The mixture A₆B₂ in a one-dimensional trap, with contact forces

Six bosons A of mass 1 and two bosons B of mass 6 move in ℝ, each with p²/2m + ½mx² (ħ = ω = 1). A pair at distance r has V = −0.25δ(r) for AA, V = −0.75δ(r) for AB and V = 0 for BB. E is the ground-state energy.

Bounds, including those on the pairs' levels, are rounded outwards (lower ones down, upper ones up). The gap and percentages come from the printed numbers.

The total mass is 6 + 12 = 18. Post's identity makes H − 1/2 a sum of pair terms ½wp² + ½kr² + V, with k = mm′/18 and w = (m + m′)²/(18mm′). For gδ(r) the lowest level is η√(wk), where 2Γ(¾ − η/2)/Γ(¼ − η/2) = −γ and γ = g/(w³k)^¼.
pair | number | k | w | √(wk) | γ | η | level ≥
AA | 15 | 1/18 | 2/9 | 0.1111 | −1.591 | −1.1814 | −0.1313
AB | 12 | 1/3 | 49/108 | 0.38889 | −1.78551 | −1.52408 | −0.5927
BB | 1 | 2 | 2/9 | 0.6667 | 0 | 0.5000 | 0.3333
So E ≥ 0.5 − 15 × 0.1313 − 12 × 0.5927 + 0.3333 = −8.2486.

The internal kinetic energy of A₆ and B₂ can be reshared, since any normalized mix of pᵢ − P/N, pⱼ − P′/N′ and two species' relative momentum is conjugate to r, with P and P′ their total momenta. A share s from N bosons of total mass M gives like pairs w = 4s/M, and n unlike pairs √w = Σ√(s(N − 1)²/Mn) + √((M + M′)²/18MM′n). A gives 0.323 (was 1/3) to AA and 0.677 (was 2/3) to AB; B gives 0.947 (was 1/3) to AB and 0.053 (was 2/3) to BB (30 ms to optimize).
pair | w, rounded down | √(wk) | γ | η | level ≥
AA | 0.323 × 2/3 ≥ 0.21533 | 0.1094 | −1.62903 | −1.2457 | −0.1363
AB | [√(0.677 × 25/72) + √(0.947 × 1/144) + √(1/48)]² ≥ 0.50448 | 0.4101 | −1.64895 | −1.2799 | −0.5249
BB | 0.053 × 1/3 ≥ 0.017666 | 0.18797 | 0 | 0.50000 | 0.0939
Now E ≥ 0.5 − 15 × 0.1363 − 12 × 0.5249 + 0.0939 = −7.7494.

From above take exp(−½Σar²), with a = 0.22 for AA, 1.3 for AB and 3.3 for BB. A pair has ⟨r²⟩ = (1/2)R and ⟨δ⟩ = 1/√(πR), where R is its resistance in a network of conductances a. Modes within A have stiffness 6 × 0.22 + 2 × 1.3 = 3.92 and within B have stiffness 6 × 1.3 + 2 × 3.3 = 14.4. Energies are rounded up.
pair | R | (1/4)a(1/m + 1/m′) | (1/4)kR | ⟨V⟩ | all such pairs
AA | 2/3.92 ≈ 0.5102 | 0.1100 | 0.0071 | −0.1974 | −1.2045
AB | (5/6)/3.92 + (1/2)/14.4 + 1/15.60 ≈ 0.3114 | 0.3792 | 0.0260 | −0.7582 | −4.2360
BB | 2/14.4 ≈ 0.1389 | 0.2750 | 0.0695 | 0 | 0.3445
With the centre of mass, E ≤ −4.5960.

So −7.7494 ≤ E ≤ −4.5960. The gap 3.1534 is 26% of the trial state's Σ|⟨V⟩| = 12.1, and resharing closed 14% of Post's. Gaussians of the unrounded widths overshoot the reshared levels by totals of 0.7727 for AA, 2.3723 for AB and 0.0074 for BB, leaving 0.0010 for the trial state's extra kinetic energy and rounding.

Changing only AB gives:
V for AB | A's share to AB | Post | reshared | upper
0.75δ(r) | 0.36 | 3.775 | 4.421 | 6.728
−0.375δ(r) | 0.52 | −2.166 | −1.830 | −0.630
−1.5δ(r) | 0.812 | −30.802 | −26.487 | −16.632